Ternary alloy on the square lattice: how to share the energy among clusters

The infinite square lattice consists of the integer points (x, y), with metric R² = x² + y². Each site holds an atom X, Y or Z. An X or Y has the energy −μ, and a pair of them has V, labelled by its symmetry class and species. Z has no energy.

class | R² | example | pairs per site
1 | 1 | (0,0) to (1,0) | 2
3 | 4 | (0,0) to (2,0) | 2

Bound the ground-state energy per site, E₀, for (V₁_XX, V₁_YY, V₁_XY, V₃_XX, V₃_YY, V₃_XY, μ_X, μ_Y) = (5, 3, 4, 2, 3, 1, 16, 18), (5, 1, 1, 2, 1, 1, 7, 6) and (3, 2, −1, −3, 3, −1, 4, 2).

With θ and P the fractions of sites and of ordered pairs that hold those species, the energy per site is E = 2V₁_XX P₁_XX + 2V₁_YY P₁_YY + 4V₁_XY P₁_XY + 2V₃_XX P₃_XX + 2V₃_YY P₃_YY + 4V₃_XY P₃_XY − μ_X θ_X − μ_Y θ_Y. If a cluster's energy ε averages to E over its symmetry images, then E₀ ≥ min ε. Equal shares divide each coefficient by the number of such terms in the cluster. Optimized shares, from a linear program, move weight between terms that are congruent under the lattice's symmetries. Consistent marginals also allow differences of congruent products that are not in H, which average to zero too. Every bound is checked exactly on all states. The clusters need not be nested, and a site's letter also stands for its value.

sites | cluster | terms in θ_X, θ_Y, P₁_XX, P₁_YY, P₁_XY, P₃_XX, P₃_YY, P₃_XY | states up to symmetry
4 | a (0,0), b (2,0), c (0,1), d (2,1) | 4, 4, 2, 2, 4, 2, 2, 4 | 27
5 | a (0,−1), b (−1,0), c (0,0), d (1,0), e (0,1) | 5, 5, 4, 4, 8, 2, 2, 4 | 63
6 | a (0,0), b (1,0), c (2,0), d (0,1), e (1,1), f (2,1) | 6, 6, 7, 7, 14, 2, 2, 4 | 216
8 | a (0,0), b (1,0), c (2,0), d (0,1), e (2,1), f (0,2), g (1,2), k (2,2) | 8, 8, 8, 8, 16, 6, 6, 12 | 954

The 4-site cluster can be checked by hand. The table below lists its states up to symmetry, with their sums of the terms in θ_X, θ_Y, P₁_XX, P₁_YY, P₁_XY, P₃_XX, P₃_YY, P₃_XY, and their energies.
For (5, 3, 4, 2, 3, 1, 16, 18), equal shares for (θ_X, θ_Y, P₁_XX, P₁_YY, P₁_XY, P₃_XX, P₃_YY, P₃_XY) are (−4, −9/2, 5, 3, 4, 2, 3, 1), which gives ε₁ ≥ −9.
For (5, 1, 1, 2, 1, 1, 7, 6), equal shares are (−7/4, −3/2, 5, 1, 1, 2, 1, 1), which gives ε₂ ≥ −7/2.
For (3, 2, −1, −3, 3, −1, 4, 2), equal shares are (−1, −1/2, 3, 2, −1, −3, 3, −1), which gives ε₃ ≥ −7.

abcd | sums of its terms | 2ε₁ | 4ε₂ | 2ε₃
ZZZZ | 0, 0, 0, 0, 0, 0, 0, 0 | 0 | 0 | 0
ZZZX | 1, 0, 0, 0, 0, 0, 0, 0 | −8 | −7 | −2
ZZZY | 0, 1, 0, 0, 0, 0, 0, 0 | −9 | −6 | −1
ZZXX | 2, 0, 0, 0, 0, 1, 0, 0 | −12 | −6 | −10
ZZXY | 1, 1, 0, 0, 0, 0, 0, 1 | −15 | −9 | −5
ZZYY | 0, 2, 0, 0, 0, 0, 1, 0 | −12 | −8 | 4
ZXZX | 2, 0, 1, 0, 0, 0, 0, 0 | −6 | 6 | 2
ZXZY | 1, 1, 0, 0, 1, 0, 0, 0 | −9 | −9 | −5
ZXXZ | 2, 0, 0, 0, 0, 0, 0, 0 | −16 | −14 | −4
ZXXX | 3, 0, 1, 0, 0, 1, 0, 0 | −10 | 7 | −6
ZXXY | 2, 1, 0, 0, 1, 0, 0, 1 | −15 | −12 | −9
ZXYZ | 1, 1, 0, 0, 0, 0, 0, 0 | −17 | −13 | −3
ZXYX | 2, 1, 1, 0, 0, 0, 0, 1 | −13 | 4 | −1
ZXYY | 1, 2, 0, 0, 1, 0, 1, 0 | −12 | −11 | 0
ZYZY | 0, 2, 0, 1, 0, 0, 0, 0 | −12 | −8 | 2
ZYXX | 2, 1, 0, 0, 1, 1, 0, 0 | −13 | −8 | −13
ZYXY | 1, 2, 0, 1, 0, 0, 0, 1 | −18 | −11 | −2
ZYYZ | 0, 2, 0, 0, 0, 0, 0, 0 | −18 | −12 | −2
ZYYX | 1, 2, 0, 0, 1, 0, 0, 1 | −16 | −11 | −8
ZYYY | 0, 3, 0, 1, 0, 0, 1, 0 | −15 | −10 | 7
XXXX | 4, 0, 2, 0, 0, 2, 0, 0 | −4 | 28 | −8
XXXY | 3, 1, 1, 0, 1, 1, 0, 1 | −9 | 9 | −11
XXYY | 2, 2, 0, 0, 2, 1, 1, 0 | −8 | −6 | −10
XYXY | 2, 2, 1, 1, 0, 0, 0, 2 | −14 | 6 | 0
XYYX | 2, 2, 0, 0, 2, 0, 0, 2 | −14 | −10 | −14
XYYY | 1, 3, 0, 1, 1, 0, 1, 1 | −13 | −9 | 1
YYYY | 0, 4, 0, 2, 0, 0, 2, 0 | −12 | −8 | 16

For (5, 3, 4, 2, 3, 1, 16, 18), take species X where x − y ≡ 0 mod 4; species Z for 3; otherwise species Y (4-site cell). Its moments (θ_X, θ_Y, P₁_XX, P₁_YY, P₁_XY, P₃_XX, P₃_YY, P₃_XY) are (1/4, 1/2, 0, 1/4, 1/8, 0, 0, 1/4), so E₀ ≤ −17/2. The table gives a lowest state of each cluster under equal shares, and its lower bounds. Gaps, in brackets, are relative to the ordering energy (a uniformly random configuration’s energy minus this one’s), −56/9 + 17/2 = 41/18. Consistent marginals gain nothing over optimized shares on these clusters. An entry “same” repeats the bound to its left.

sites | lowest state | equal | optimized
4 | ZYXY | −9 (22%) | same
5 | XXZYY | −58/5 (136%) | −17/2
6 | ZYYYYZ | −66/7 (41%) | −17/2
8 | ZXYXYYYZ | −53/6 (15%) | −17/2

So E₀ = −17/2. On 5 sites equal shares pick XXZYY, which, averaged over the cluster's symmetries, gives ⟨cˣ⟩ = 0 but ⟨aˣ⟩ = 1/2 (aˣ is 1 if a holds X, and otherwise 0), although these are congruent.

For (5, 1, 1, 2, 1, 1, 7, 6), take species Y where x − y ≡ 0 mod 3; species X for 2; otherwise species Z (3-site cell). Its moments are (1/3, 1/3, 0, 0, 1/6, 0, 0, 1/6), so E₀ ≤ −3. Gaps, in brackets, are relative to the ordering energy, −13/9 + 3 = 14/9. Consistent marginals gain nothing over optimized shares on these clusters.

sites | lowest state | equal | optimized
4 | ZXXZ | −7/2 (32%) | same
5 | XXZYY | −16/5 (13%) | −3
6 | ZXYXYZ | −73/21 (31%) | −3
8 | ZXYYXXYZ | −77/24 (13%) | −3

So E₀ = −3.

For (3, 2, −1, −3, 3, −1, 4, 2), take species Y where x − y ≡ 0 mod 4; species Z for 2; otherwise species X (4-site cell). Its moments are (1/2, 1/4, 0, 0, 1/4, 1/2, 0, 0), so E₀ ≤ −13/2. Gaps, in brackets, are relative to the ordering energy, −16/9 + 13/2 = 85/18. Consistent marginals gain nothing over optimized shares on these clusters.

sites | lowest state | equal | optimized
4 | XYYX | −7 (11%) | same
5 | XXYXX | −58/5 (108%) | −13/2
6 | XYXXYX | −172/21 (36%) | −13/2
8 | XZXZYXYX | −15/2 (21%) | −13/2

So E₀ = −13/2.

The linear programs for the two largest clusters took 0.09 s on 6 sites and 0.3 s on 8 sites.